A one-dimensional cluster A₂B₂ with contact forces

The real line holds two bosons A of mass 5 and two bosons B of mass 4. H = Σpᵢ²/2mᵢ + Σgᵢⱼδ(xᵢ − xⱼ) over six pairs (ħ = 1), where g(AA) = 1, g(AB) = −4 and g(BB) = −1. Is A₂B₂ stable, and where is the bottom E of its spectrum?

Decimal bounds, including those on the margin of stability, are rounded outwards (lower ones down, upper ones up). Percentages come from the printed bounds.

A pair of reduced mass μ has the cusp exp(−κ|x|), with κ = −μg: κ(AA) = −1 × 5/2 = −5/2, κ(AB) = 4 × 20/9 = 80/9 and κ(BB) = 1 × 2 = 2. So AB is bound at −½ × 80/9 × 4 = −160/9 and B₂ is bound at −½ × 2 × 1 = −1.

Hall–Post: the internal kinetic energy is the sum of the pairs' relative ones with weights (mᵢ + mⱼ)/18, and each weight divides that pair's energy. Dropping the AA repulsion leaves E ≥ −4 × (160/9)/(1/2) − 1/(4/9) = −5201/36 ≥ −144.4723.

Barta: E is at least the least Hψ/ψ of any positive ψ. The product ψ of the six cusps cancels every δ, and decays in each gap at the rate a = Σκ of the pairs spanning it. With vᵢ = −∂ᵢ ln ψ/mᵢ, the four orderings up to reflection have
ordering | a | v | Hψ/ψ = −Σ½mv² | probability
AABB | 275/18, 320/9, 178/9 | −55/18, −73/18, 71/18, 89/18 | −15125/648 − 26645/648 − 5041/162 − 7921/162 = −5201/36 | 0.1929
ABAB | 275/18, 311/18, 178/9 | −55/18, −1/2, −1/2, 89/18 | −15125/648 − 1/2 − 5/8 − 7921/162 = −2641/36 | 0.3969
ABBA | 275/18, 311/18, 275/18 | −55/18, −1/2, 1/2, 55/18 | −15125/648 − 1/2 − 1/2 − 15125/648 = −15449/324 | 0.2569
BAAB | 178/9, 311/18, 178/9 | −89/18, 1/2, −1/2, 89/18 | −7921/162 − 5/8 − 5/8 − 7921/162 = −32089/324 | 0.1533
The least value, in AABB, proves E ≥ −5201/36 ≥ −144.4723. The probabilities go as 1/Πa, halved for ABBA and BAAB with no separate mirror image, and averaging with their unrounded values gives E ≤ −84.4160.

The v need not be a gradient. Squaring ∂ᵢ + mᵢvᵢ proves E ≥ −max Σ½mv² whenever the separation speeds of two neighbours, before and after their exchange, add up to at least −2g: −2 for AA, 8 for AB and 2 for BB. The optimum rounds to this, with v reversed and negated in mirror images.
ordering | v | Σ½mv²
AABB | −2.29, −3.29, 2.98, 3.98 | 89.6121
ABAB | −3.84, −1.04, 0.69, 4.98 | 89.81825
ABBA | −4.21, −0.5, 0.5, 4.21 | 89.6205
BAAB | −4.7, 0.5, −0.5, 4.7 | 89.61
In ABAB, for instance, AB has 2.8 + 5.2 = 8 with BAAB, BA has 1.73 + 6.27 = 8 with AABB and AB has 4.29 + 3.71 = 8 with ABBA. Hence E ≥ −89.81825.

For an upper bound, let the rate in a gap depend freely on the two groups that it separates: a = 17.5 for A–AB₂, 19.1 for B–A₂B, 32.5 for A₂–B₂ and 20.1 for AB–AB.
ordering | probability, rounded to sum to 1 | v | Σ½mv² | contacts Σga
AABB | 0.2359 | −3.5, −3, 3.35, 4.775 | 121.2 | 17.5 − 130 − 19.1 = −131.6
ABAB | 0.3813 | −3.5, −0.65, 0.2, 4.775 | 77.17 | −70 − 80.4 − 76.4 = −226.8
ABBA | 0.2081 | −3.5, −0.65, 0.65, 3.5 | 62.94 | −70 − 20.1 − 70 = −160.1
BAAB | 0.1747 | −4.775, −0.2, 0.2, 4.775 | 91.40 | −76.4 + 20.1 − 76.4 = −132.7
The unrounded entries give E ≤ −86.9541, and sums of 3, 8 and 24 such functions, with identical particles told apart and then symmetrized, give −87.4385, −87.8514 and −87.9611 (1.5 s).

Against E ≤ −87.9611, relative gaps are 64% for Hall–Post, 64% for Barta and 2.0% for the unrounded v, whose bound is −89.6862 (10 ms). Dropping the AA repulsion lowers that to −96.854. Uncertified, the optimum's multipliers (and the trial state) give probability 0.355 (0.383) to ABAB, 0.297 (0.259) to AABB and 0.168 (0.188) to ABBA, the trial state's three likeliest orderings, while ⟨δ⟩ is 6.35 (7.22) for AA, 11.07 (10.91) for AB and 8.60 (8.66) for BB.

The same bound on the fragments gives thresholds of at least −42.9636 for A + AB₂, −320/9 for AB + AB, at least −34.9426 for B + A₂B and −1 for A₂ + B₂. So A₂B₂ is stable, by at least 44.9975, or about 51% of |E|.